Bose–Bose mixture on the sawtooth chain at filling 1/4 + 1/4

Each site of the infinite sawtooth chain (a base chain of A sites, with a tip B joined to both ends of each base bond) holds any number of bosons a and b, with n = n_a + n_b. An A site (1/2 of all) has 2 tip bonds and 2 base bonds, and a B site has 2 tip bonds.
H = −Σ_tip K_ij − ¼ Σ_base K_ij + Σ u_i, with K_ij = a_i†a_j + b_i†b_j + h.c. and u = 5n_a(n_a − 1) + 5n_b(n_b − 1) + 20n_a n_b.
Bound e, the lowest energy per site at mean density ⟨n_a⟩ = 1/4 and ⟨n_b⟩ = 1/4.

Bounds and percentage ranges are rounded outwards (lower ends down, upper ends up). Gaps and other percentages come from the printed numbers.

Anderson's bound writes H as a sum of overlapping cluster Hamiltonians h, each at least its lowest level. Single bonds need no chemical potential here. Each h conserves N = Σ n, so small N can be diagonalized (levels at or near the minimum are rounded down, to certified floors). For the tail of large N, h is bounded by a sum of one-site floors, since ±K_ij ≤ n_i + n_j, and minimizing over the composition gives u ≥ 5n² − 5n.
A tip bond, from A to B, has h = −K₁₂ + 0.4u₁ + ½u₂. On |0, ab⟩, |b, a⟩, |a, b⟩, |ab, 0⟩ it is [10, −1, −1, 0; −1, 0, 0, −1; −1, 0, 0, −1; 0, −1, −1, 8]. For N = 0…2 the lowest levels, with their (N_a, N_b), are 0, −1.0001 (1, 0), −0.766 (2, 0). For whole n the floor is 2n² − 3n ≥ 3n − 4 on A and 2.5n² − 3.5n ≥ 3n − 4 on B, so h ≥ 3N − 8, which is at least 1 from N = 3 on.
A base bond has h = −¼K₁₂ + 0.1(u₁ + u₂). On |a, b⟩, |ab, 0⟩ (symmetrized) it is [0, −1/2; −1/2, 2]. For N = 0…2 the lowest levels, with their (N_a, N_b), are 0, −0.2501 (1, 0), −0.207 (2, 0). For whole n the floor is 0.5n² − 0.75n ≥ 0.7n − 0.95 on each end, so h ≥ 0.7N − 1.9, which is at least 0.2 from N = 3 on.
So e ≥ −1.0001 + 1/2 × (−0.2501) ≥ −1.126.

For the star of bonds around an A site, let h be 0.92u + 0.66n at the centre, plus the mean of u + 0.71n − 2K over its 2 tip neighbours, plus the mean of 0.08u + 0.05n − 0.25K over its 2 base neighbours. For N = 0…5 the lowest levels, with their (N_a, N_b), are 0, −0.93 (1, 0), −1.0226 (2, 0), −1.0217 (3, 0), −0.93 (4, 0), −0.563 (5, 0), and none is below −0.114 from there to N = 9. For whole n the floor is 4.6n² − 6.19n ≥ 1.2n − 2.79 on the centre, 2.5n² − 3.145n ≥ 1.2n − 1.845 on each of 2 tips and 0.2n² − 0.3n ≥ 1.2n − 2.8 on each of 2 tips, so h ≥ 1.2N − 12.08, which is at least −0.08 from N = 10 on. The stars add up to H with u replaced by u + 0.71n, so e ≥ −0.355 + 1/2 × (−1.0226) ≥ −0.867.

Trial states bound e from above. The best Gutzwiller product of one-site states that was found without phase separation has probabilities P(0), P(1), … ≈ 0.498, 0.493, 0.009, <0.001, … with |⟨a⟩| = 0.42 and |⟨b⟩| = 0.42 on A, and 0.518, 0.476, 0.006, <0.001, … with |⟨a⟩| = 0.40 and |⟨b⟩| = 0.40 on B. From its unrounded amplitudes, on-site energy 0.097 and hopping −0.758 give e ≤ −0.661. Products of clusters of 2 sites, holding 1/2 of the tip bonds, give −0.701. Matrix-product states of bond dimension 2, 4, 8 and 12 give −0.765, −0.777, −0.802 and −0.803. Separating the species, each at density 1/2, in a matrix-product state, gives 1/2 × (−0.805) + 1/2 × (−0.805), or e ≤ −0.805.

In the table, a cluster's bonds first have equal weights within a class, each with its share of its ends. Then each u, n_a, n_b and bond gets its own weight. The chemical potential is optimized for every entry. Sectors up to the listed N (lower for a row's smaller clusters) are certified one by one, on symmetric states, which hold the lowest level by Perron–Frobenius. A star's rim is the bonds among its tips. An asterisk means that the tail's floor is reached, so a higher N could do better. Gaps from the reweighted bounds to −0.805 are relative to T = 0.900, the size of the hopping energy in the phase-separated state.
clusters | sites | N ≤ | states in the largest sector | e ≥ (equal) | e ≥ (reweighted) | gap | seconds
bonds | 2, 2 | 18 | 100 | −1.126 | −1.126 | 36% | 2
pairs of adjacent bonds of one class | 3, 3, 3 | 5 | 32 | −0.908 | −0.900 | 11% | 0.5
triangles | 3 | 5 | 32 | −0.890 | −0.890 | 9.4% | 0.1
stars | 5, 3 | 8 | 1476 | −0.876 | −0.867* | 6.9% | 3
stars with their rims | 5, 3 | 8 | 2468 | −0.870 | −0.843 | 4.2% | 2

Once averaged over the lattice's symmetries, a state has the same ⟨n⟩, ⟨u⟩ and ⟨K⟩ throughout each class, and reweighting exploits that. The optimum of the equally weighted stars with their rims has these uncertified averages (leaving out a cluster whose bonds' best weights are nearly 0, where any missing share lies):
part | averages | its best share of the class's u or K
α: 1 A site of degree 4 | ⟨n⟩ = 0.43, ⟨u⟩ = 0.077 | 0.68
β: 2 B sites of degree 2 | ⟨n⟩ = 0.43, ⟨u⟩ = 0.037 | 1.00
γ: 2 A sites of degree 2 | ⟨n⟩ = 0.42, ⟨u⟩ = 0.041 | 0.32
2 tip bonds α–β | ⟨K⟩ = 0.72 | 0.70
2 base bonds α–γ | ⟨K⟩ = 0.69 | 1.00
2 tip bonds β–γ | ⟨K⟩ = 0.81 | 0.30
After reweighting, ⟨u⟩ = 0.111 on A sites, ⟨u⟩ = 0.072 on B sites, ⟨K⟩ = 0.84 on tip bonds and ⟨K⟩ = 0.77 on base bonds. Leaving the weights of n, of u or of the bonds unoptimized gives −0.855, −0.860 or −0.866. With all weights free, also making equivalent sites agree on every P(n) up to n = 4 adds nothing visible. Thus −0.843 ≤ e ≤ −0.805, and the Gutzwiller bound is too high by 16% to 21% of T.

With the hopping scaled by s, using reweighted stars with their rims:
s | e ≥ | Gutzwiller e ≤
1/4 | −0.190 | −0.146
1/2 | −0.396 | −0.305
3/4 | −0.614 | −0.477
5/4 | −1.081 | −0.856
3/2 | −1.325 | −1.061
2 | −1.830 | −1.497
As e is concave in s, the true hopping energy at s = 1 is at least (−1.83 + 0.805)/1 = −1.025 and at most (−0.805 + 0.19)/0.75 = −0.82.